The order of the low levels of BH₃⁶⁺ (centred triangle, R = 1.25 bohr)

Two electrons move in the continuum around fixed nuclei: B, H(2) and H(3) form an equilateral triangle, at a distance R from H(1) at its centre, where R = 1.25. In atomic units Ĥ = h₁ + h₂ + 1/r₁₂, with h = −∇²/2 − 1/r_H(1) − 5/r_B − 1/r_H(2) − 1/r_H(3). Energies omit the nuclear repulsion, 2·1/1.25 + 5/1.25 + 1/2.165 + 2·5/2.165 ≈ 10.681. The point group is C2v, with H(1) at (0, 0, −0.63), B at (0, 0, 0.63), H(2) at (0, 1.08, −1.25) and H(3) at (0, −1.08, −1.25). Levels are numbered 1¹A₁, 2¹A₁, … in each sector. How much of their order can be proved?

Bounds are rounded outwards (lower ones down, upper ones up). Gaps come from the printed numbers.

The states of h below −1.61 are counted by the eigenvalues above 1 of its Birman–Schwinger kernel. Expanding that in 2024 Sturmians, with a bound on the rest, shows that eigenvalue number 28 is at most 0.977, so there are only 27: 12×a₁ + 6×b₂ + 6×b₁ + 3×a₂. Gaussian orbitals |i⟩ approximate those, and 2×b₂ + 2×b₁ + 3×a₁ more allow for correlation. Bounds on their residuals prove h ≥ Σ eᵢ|i⟩⟨i| − 1.61(1 − P), where P projects on all 34. These are the main ones used below, with their radius about the centre of charge, their mean inverse distance from each kind of centre (which shows where they sit) and their e:

orbital | √⟨r²⟩ | ⟨1/r_H(1)⟩ | ⟨1/r_B⟩ | ⟨1/r_H(2)⟩ | e
1a₁ | 0.708 | 0.81 | 5.00 | 0.46 | −14.235
2a₁ | 0.921 | 1.56 | 1.13 | 0.69 | −5.721
1b₂ | 1.16 | 0.77 | 1.24 | 0.51 | −4.807
1b₁ | 1.15 | 0.76 | 1.28 | 0.47 | −4.749
3a₁ | 1.5 | 0.55 | 1.30 | 0.38 | −4.409
4a₁ | 1.5 | 0.97 | 0.85 | 0.84 | −3.799
2b₂ | 1.7 | 0.78 | 0.66 | 0.91 | −3.530
2b₁ | 1.7 | 0.76 | 0.69 | 0.57 | −3.083
5a₁ | 1.9 | 0.87 | 0.63 | 0.59 | −2.998

Without repulsion a configuration has its bare energy, the sum of its e. A state with an electron outside P is only known to lie above −14.235 − 1.61 = −15.845, a ceiling on every bound from these orbitals. Bazley's projection restores part of the repulsion: by Cauchy–Schwarz, 1/r₁₂ is at least the operator that is (Q r₁₂ Q)⁻¹ on a set Q of configurations and 0 elsewhere, so that replacement lowers every level. Here Q holds all 1156 products, and the true Ĥ in the same space gives upper bounds (45 s). Each gap is relative to the level's distance below the one-electron ion at −14.228.

level | leading configuration (uncertified) | its bare energy | lower | upper | gap
1¹A₁ | (1a₁)² 98% | −14.235 − 14.235 = −28.470 | −25.791 | −25.473 | 2.8%
1³A₁ | 1a₁ 2a₁ 97% | −14.235 − 5.721 = −19.956 | −19.050 | −19.029 | 0.44%
2¹A₁ | 1a₁ 2a₁ 95% | −14.235 − 5.721 = −19.956 | −18.973 | −18.926 | 1.0%
1³B₂ | 1a₁ 1b₂ 94% | −14.235 − 4.807 = −19.042 | −18.031 | −18.000 | 0.82%
1¹B₂ | 1a₁ 1b₂ 89% | −14.235 − 4.807 = −19.042 | −17.967 | −17.913 | 1.5%
1³B₁ | 1a₁ 1b₁ 96% | −14.235 − 4.749 = −18.984 | −17.928 | −17.891 | 1.0%
1¹B₁ | 1a₁ 1b₁ 93% | −14.235 − 4.749 = −18.984 | −17.849 | −17.782 | 1.9%
2³A₁ | 1a₁ 3a₁ 96% | −14.235 − 4.409 = −18.644 | −17.666 | −17.632 | 1.0%
3¹A₁ | 1a₁ 3a₁ 93% | −14.235 − 4.409 = −18.644 | −17.559 | −17.475 | 2.6%
3³A₁ | 1a₁ 4a₁ 93% | −14.235 − 3.799 = −18.034 | −17.339 | −17.305 | 1.1%
4¹A₁ | 1a₁ 4a₁ 89% | −14.235 − 3.799 = −18.034 | −17.276 | −17.209 | 2.2%
2³B₂ | 1a₁ 2b₂ 92% | −14.235 − 3.530 = −17.765 | −17.144 | −17.116 | 0.97%
2¹B₂ | 1a₁ 2b₂ 88% | −14.235 − 3.530 = −17.765 | −17.113 | −17.067 | 1.6%
2³B₁ | 1a₁ 2b₁ 94% | −14.235 − 3.083 = −17.318 | −16.695 | −16.667 | 1.1%
2¹B₁ | 1a₁ 2b₁ 91% | −14.235 − 3.083 = −17.318 | −16.674 | −16.636 | 1.6%
4³A₁ | 1a₁ 5a₁ 95% | −14.235 − 2.998 = −17.233 | −16.651 | −16.621 | 1.3%
5¹A₁ | 1a₁ 5a₁ 94% | −14.235 − 2.998 = −17.233 | −16.643 | −16.606 | 1.6%

The same calculation puts every other level at −16.421 or above, so exactly 9·1 + 8·3 = 33 states lie lower, counting each level's spin and spatial degeneracy. The proved order is 1¹A₁ < 1³A₁ < 2¹A₁ < 1³B₂ < {1¹B₂, 1³B₁} < 1¹B₁ < 2³A₁ < 3¹A₁ < 3³A₁ < 4¹A₁ < 2³B₂ < 2¹B₂ < {2³B₁, 2¹B₁, 4³A₁, 5¹A₁}, with chains of overlapping enclosures in braces. Within braces, 2³B₁ lies below 4³A₁ and 5¹A₁.

Separate Temple–Lehmann bounds with correlated Gaussians narrow 1¹A₁ to [−25.4897378, −25.4897272], 1³A₁ to [−19.031716, −19.031436], 2¹A₁ to [−18.9353, −18.9326], 1³B₂ to [−18.005139, −18.004401], 3¹A₁ to [−17.5010, −17.4951] and 4¹A₁ to [−17.243, −17.226].

Where one configuration makes up at least half of both a triplet and a singlet of the same symmetry, the best of these enclosures test Hund's rule. The means are those of the pure configuration in each spin:

configuration | levels | ⟨r₁₂⟩ | ⟨1/r₁₂⟩ | singlet − triplet | lower level
1a₁ 2a₁ | 1³A₁, 2¹A₁ | 1.22, 1.19 | 0.973, 1.12 | [0.096136, 0.099116] | triplet
1a₁ 1b₂ | 1³B₂, 1¹B₂ | 1.09, 1.04 | 1.12, 1.28 | [0.037401, 0.092139] | triplet
1a₁ 1b₁ | 1³B₁, 1¹B₁ | 1.05, 0.994 | 1.15, 1.33 | [0.042, 0.146] | triplet
1a₁ 3a₁ | 2³A₁, 3¹A₁ | 1.14, 1.10 | 1.05, 1.26 | [0.1310, 0.1709] | triplet
1a₁ 4a₁ | 3³A₁, 4¹A₁ | 1.80, 1.78 | 0.735, 0.841 | [0.062, 0.113] | triplet
1a₁ 2b₂ | 2³B₂, 2¹B₂ | 1.93, 1.92 | 0.632, 0.670 | [0.003, 0.077] | triplet
1a₁ 2b₁ | 2³B₁, 2¹B₁ | 1.84, 1.83 | 0.663, 0.696 | [−0.007, 0.059] | undecided
1a₁ 5a₁ | 4³A₁, 5¹A₁ | 1.93, 1.92 | 0.618, 0.632 | [−0.022, 0.045] | undecided